Testing a local energy with a kink for a quadratic-plus-cubic potential on the line

(a) A particle on the line has H = −d²/dx² + V with V = |x|³/2 + x² (ħ²/2m = 1). E₀ is its lowest energy. It is claimed that ξ = exp(2|x| − 91x²/80) has Hξ/ξ ≥ C = −69/40 for x ≠ 0, and hence that E₀ ≥ C. Check the argument and its conclusion.
(b) As in (a), with V = 9|x|³ + x², ξ = exp(2|x| − 8x²/3) and C = 4/3.

Bounds are rounded outwards (lower ones down, upper ones up). Gaps and percentages come from the rounded numbers as printed.

(a) The ground state has no node, so work among even states. By symmetry all formulas are written for x > 0.

With W = −ξ′/ξ = 91x/40 − 2 and U = V + W′ − W²,
  W′ = 91/40 and W² = 8281x²/1600 − 91x/10 + 4
  U = x³/2 − 6681x²/1600 + 91x/10 − 69/40
  U + 69/40 = x³/2 − 6681x²/1600 + 91x/10 = (1/2)x(x − 17/4)² + 119x²/1600 + 11x/160 ≥ 0
so the premise is right. But W jumps from 2 to −2 at the origin, which adds −4δ(x) to U. The argument proves only H + 4δ(x) ≥ −69/40.

For real W(x), integrating ‖ψ′ + Wψ‖² by parts gives H = A†A + U, with A = d/dx + W and U = V + W′ − W² (W(0) = 0 leaves no boundary term). As A†A ≥ 0, E₀ ≥ inf U, and a number lies under U if the difference can be written with no negative term. With W = ax, U = x³/2 + (1 − a²)x² + a, and inf U is largest near a = 1.22. For W = 5x/4,
  W′ = 5/4 and W² = 25x²/16
  U = x³/2 − 9x²/16 + 5/4
  U − 9/8 = x³/2 − 9x²/16 + 1/8 = (x − 3/4)²(x/2 + 3/16) + 5/256 ≥ 0
so E₀ ≥ 9/8 = 1.125. That exceeds C, so the conclusion happens to be true.

Upper bound. The mean energy of any trial state is at least E₀. The state ψ = e^(−a²x²/2) has ⟨xⁿ⁺²⟩/⟨xⁿ⟩ = (n + 1)/(2a²) and ⟨x⟩ = 1/(√π·a), and kinetic energy a²/2. So ⟨H⟩ = a²/2 + 1/(2√π·a³) + 1/(2a²), which has a minimum near a = 1.15, and a = 7/6 gives E₀ ≤ 49/72 + 108/(343√π) + 18/49 < 1.2256.

So 1.1250 ≤ E₀ ≤ 1.2256, a gap of 8.2% of the zero-point energy. Numerically (uncertified) E₀ ≈ 1.22363. On the same scale the lower bound misses it by 8.1%, and the upper by 0.16%. C = −1.725 lies below the numerical E₀ by 241% of that scale.

(b) With W = −ξ′/ξ = 16x/3 − 2 and U = V + W′ − W²,
  W′ = 16/3 and W² = 256x²/9 − 64x/3 + 4
  U = 9x³ − 247x²/9 + 64x/3 + 4/3
  U − 4/3 = 9x³ − 247x²/9 + 64x/3 = 9x(x − 247/162)² + 1199x/2916 ≥ 0
so the premise is right. But W jumps from 2 to −2 at the origin, which adds −4δ(x) to U. The argument proves only H + 4δ(x) ≥ 4/3.

With W = ax, U = 9x³ + (1 − a²)x² + a, and inf U is largest near a = 2.62. For W = 3x,
  W′ = 3 and W² = 9x²
  U = 9x³ − 8x² + 3
  U − 2 = 9x³ − 8x² + 1 = 9x(x − 2/3)² + 4(x − 1/2)² ≥ 0
so E₀ ≥ 2. That exceeds C, so the conclusion happens to be true.

Upper bound. The state ψ = e^(−a²x²/2) has ⟨xⁿ⁺²⟩/⟨xⁿ⟩ = (n + 1)/(2a²) and ⟨x⟩ = 1/(√π·a), and kinetic energy a²/2. So ⟨H⟩ = a²/2 + 9/(√π·a³) + 1/(2a²), which has a minimum near a = 1.76, and a = 7/4 gives E₀ ≤ 49/32 + 576/(343√π) + 8/49 < 2.642.

So 2.000 ≤ E₀ ≤ 2.642, a gap of 24% of the zero-point energy. Numerically (uncertified) E₀ ≈ 2.6301. On the same scale the lower bound misses it by 24%, and the upper by 0.45%. C ≈ 1.3333 lies below the numerical E₀ by 49% of that scale.